Ground-state bootstrap of a loop of three Josephson junctions

Superconducting islands 1 and 2 and the ground, 0, are joined by the junctions 1–0 (area 2), 1–2 (flux phase π) and 2–0. A junction of the default area, 1, has capacitance C and Josephson energy 2, in units of e²/2C. A further capacitance 2C joins 1–0. H = 4nᵀc⁻¹n + V, where c is the capacitance matrix in units of C, nⱼ = −i ∂/∂φⱼ counts Cooper pairs, with no cut-off, and
  V = −4 cos φ₁ − 2 cos φ₂ + 2 cos(φ₁ − φ₂).
Bound the ground energy E₀ on both sides.

Bounds, including derived ones, are rounded outwards (lower ones down, upper ones up). Gaps and growth factors come from the printed numbers.

Here c = [5, −1; −1, 2], so the charging energy is (8n₁² + 8n₁n₂ + 20n₂²)/9. The ground state is invariant under (φ₁, φ₂) → (−φ₁, −φ₂). For an angle θ, write i[H, θ] = 2κm with [θ, m] = i, and V′ = i[m, V]. The stationarity of m sin tθ is the recursion 2κt⟨m cos tθ m⟩ = ⟨V′ sin tθ⟩ − ½κt³⟨cos tθ⟩. For instance, at t = 1:
  θ = φ₁: κ = 8/9, m = n₁ + 0.5n₂, V′ = 4 sin φ₁ + sin φ₂ − sin(φ₁ − φ₂)
    ⟨m cos θ m⟩ = (36 − 8⟨cos φ₁⟩ − 9⟨cos φ₂⟩ − 36⟨cos 2φ₁⟩ − 9⟨cos(φ₁ + φ₂)⟩ + 9⟨cos(φ₁ − φ₂)⟩ + 9⟨cos(2φ₁ − φ₂)⟩)/32
  θ = φ₁ − φ₂: κ = 20/9, m = 0.2n₁ − 0.8n₂, V′ = 0.8 sin φ₁ − 1.6 sin φ₂ − 2 sin(φ₁ − φ₂)
    ⟨m cos θ m⟩ = −0.225 + 0.18⟨cos φ₁⟩ + 0.09⟨cos φ₂⟩ − 0.25⟨cos(φ₁ − φ₂)⟩ − 0.09⟨cos(2φ₁ − φ₂)⟩ − 0.18⟨cos(φ₁ − 2φ₂)⟩ + 0.225⟨cos(2φ₁ − 2φ₂)⟩
  θ = φ₂: κ = 20/9, m = 0.2n₁ + n₂, V′ = 0.8 sin φ₁ + 2 sin φ₂ + 1.6 sin(φ₁ − φ₂)
    ⟨m cos θ m⟩ = 0.225 − 0.18⟨cos φ₁⟩ − 0.25⟨cos φ₂⟩ − 0.09⟨cos(φ₁ + φ₂)⟩ + 0.09⟨cos(φ₁ − φ₂)⟩ − 0.225⟨cos 2φ₂⟩ + 0.18⟨cos(φ₁ − 2φ₂)⟩

For a real periodic F, H is the local energy ε = (H exp F)/exp F plus a positive form in the operators ∂ⱼ − ∂ⱼF. Take
  F = 1.3 cos φ₁ + 0.45 cos φ₂ − 0.45 cos(φ₁ − φ₂)
  ∂₁F = −1.3 sin φ₁ + 0.45 sin(φ₁ − φ₂)
  ∂₂F = −0.45 sin φ₂ − 0.45 sin(φ₁ − φ₂)
  ε = (−2162 − 4472 cos φ₁ − 1332 cos φ₂ + 1352 cos 2φ₁ + 468 cos(φ₁ + φ₂) + 1332 cos(φ₁ − φ₂) + 405 cos 2φ₂ − 468 cos(2φ₁ − φ₂) − 648 cos(φ₁ − 2φ₂) + 405 cos(2φ₁ − 2φ₂))/1800
A sum of squares proves ε ≥ −3.04, so E₀ ≥ −3.04.

At level L, an operator O combines products of up to L of V's exponentials, and of up to L − 1 with one nⱼ. Every state has ⟨O†O⟩ ≥ 0, and the ground state is stationary and has ⟨O†[H, O]⟩ ≥ 0 too. The least and greatest ⟨H⟩ that they allow bound E₀, by exactly checked semidefinite duals. The gap is from the lower bound to the best trial energy, relative to the zero-point energy, E₀ − min V ≈ 1.62.

L | operators | lower, from ⟨O†O⟩ alone | lower | upper | gap | seconds
1 | 9 | −3.14 | −3.01 | none | 0.078 | 0.07
2 | 33 | −2.8926 | −2.8859 | −2.10 | 0.0013 | 0.3
3 | 75 | −2.8854 | −2.883857 | −2.37 | 2.5×10⁻⁵ | 3
4 | 135 | −2.88430 | −2.8838174 | −2.40 | 8.6×10⁻⁷ | 30

Trial states give E₀ ≤ −2.75 (a product state) and E₀ ≤ −2.8838160 (all |nⱼ| ≤ 15). The bootstrap's upper bound can't pass about −2.43, the ground energy with n shifted by (0, 0.5), whose commutators are the same. With constraints left out at level 2:

restriction | lower | distance from the best trial energy grows by
no exponential multiplies an nⱼ | −2.908 | ×12
no product of two exponentials | −2.898 | ×6.8
no new operator uses φ₁ | −2.908 | ×12
no new operator uses φ₁ − φ₂ | −2.8895 | ×2.7
no new operator uses φ₂ | −2.8895 | ×2.7

The constraints bound other means too. The last two columns are uncertified.

mean of | certified at level 2, with ⟨H⟩ ≤ the trial energy | an optimum of ⟨O†O⟩ ≥ 0 at level 1 | product state
cos φ₁ | [0.7962, 0.8006] | 0.77 | 0.83
cos(φ₁ − φ₂) | [−0.095, −0.073] | −0.15 | 0.13
cos φ₂ | [0.073, 0.095] | 0.15 | 0.15
n₁² | [0.640, 0.655] | 0.51 | 0.65
n₁n₂ | [−0.0231, −0.0160] | −0.033 | 0 within 10⁻⁴
n₂² | [0.0366, 0.0400] | 0.066 | 0.012

O = −sin φ₁ + 0.5 sin φ₂ − 0.5 sin(φ₁ − φ₂) has zero mean, ⟨O[H, O]⟩ ≤ 1.482 and ⟨O²⟩ ≥ 0.999, so E₁ − E₀ ≤ 1.484 (diagonalization gives 1.386). With a flux phase of 0 on junction 1–2 instead, level 2 and a trial state put E₀ in [−4.7443, −4.7398], lower by at least 1.85. With a flux phase of π/2 on junction 1–2 instead, level 2 and a trial state put E₀ in [−4.0667, −4.0644], lower by at least 1.18. The harmonic approximation min V + ½Σω, with min V ≈ −4.5 and ω ≈ 2.00, 2.58, gives −2.21, which is provably too high.